Casimir inequalities for the spin-3/2 Heisenberg trimerized chain

Each cell n ∈ ℤ has spins aₙ, bₙ and cₙ of length 3/2 (ħ = 1), and

H = Σₙ [4 (aₙ·bₙ + bₙ·cₙ) − cₙ·aₙ₊₁].

Bound the ground-state energy per cell, e, in exact rationals by adding angular momenta.

Bounds and percentage ranges are rounded outwards (lower ends down, upper ends up). The gap and percentages come from the printed bounds.

Averaged over n, let x = ⟨aₙ·bₙ + bₙ·cₙ⟩/2 and y = ⟨cₙ·aₙ₊₁⟩, so that e = 8x − y. A block here is two groups of spins, with one coupling inside each and one between them. The pairs in a group of total length A add up to [A(A + 1) − Σs(s + 1)]/2, and groups of lengths A ≥ B have a scalar product in [−B(A + 1), AB]. A block's lowest level, averaged over its images under the lattice's symmetries, is a linear inequality on the means, and a linear program combines these.

Single bonds give x ≥ −15/4 and y ≤ 9/4, so e ≥ −30 − 9/4 = −129/4 = −32.25.

Blocks of three spins:
- b₁·(a₁ + c₁) ≥ −3/2×(3 + 1), so x ≥ −3 (the last optimum had −15/4).
Then e = 8x − y ≥ −24 − 9/4 = −105/4 = −26.25. An optimal point is x = −3, y = 9/4. Such blocks of four, five or six gain nothing in x and y alone.

All two-group blocks of up to six among seven consecutive spins (ordered a₁, b₁, c₁, a₂, …), with 12 unknowns, stay at −105/4.

From above, take products of blocks in which two groups at full length are coupled to their least total spin. The projection theorem gives the moments, and a bond between blocks has their product. Periods of 1, 2 and 3 cells were searched.
- Single spins, repeated every cell: point a₁, c₁ up and b₁ down. Then x = −9/4 and y = 9/4, so e ≤ −81/4 = −20.25.
- Pairs: nothing lower was found.
- Up to five spins, repeated every cell: couple a₁ + c₁ (spin 3) with b₁ to total spin 3/2, pointing up, so that, for example, ⟨a₁·b₁⟩ = −3, ⟨aᶻ₁⟩ = 6/5 and ⟨bᶻ₁⟩ = −9/10. Then x = −3 and y = 36/25, so e ≤ −636/25 = −25.44.

Numerically, locally translation-invariant density matrices on 6 spins certify e ≥ −25.640 (0.8 s for the best cluster tried), and a matrix-product state of bond dimension 32 certifies e ≤ −25.603 (1 s). The gap between the rational bounds −105/4 and −636/25 is 0.810, about 3.2% of |e| ≈ 25.603. By the numerical bounds, the rational lower bound's own error is 75 to 80% of that gap.

The matrix-product state has x = −2.9837 and y = 1.7339 (uncertified). Its excess over −105/4 is the sum of each inequality's slack times its multiplier:

inequality | slack | multiplier | product
x ≥ −3 | 0.0163 | 8 | 0.1304
y ≤ 9/4 | 0.5161 | 1 | 0.5161

These products, from the rounded means, add up to 0.6465.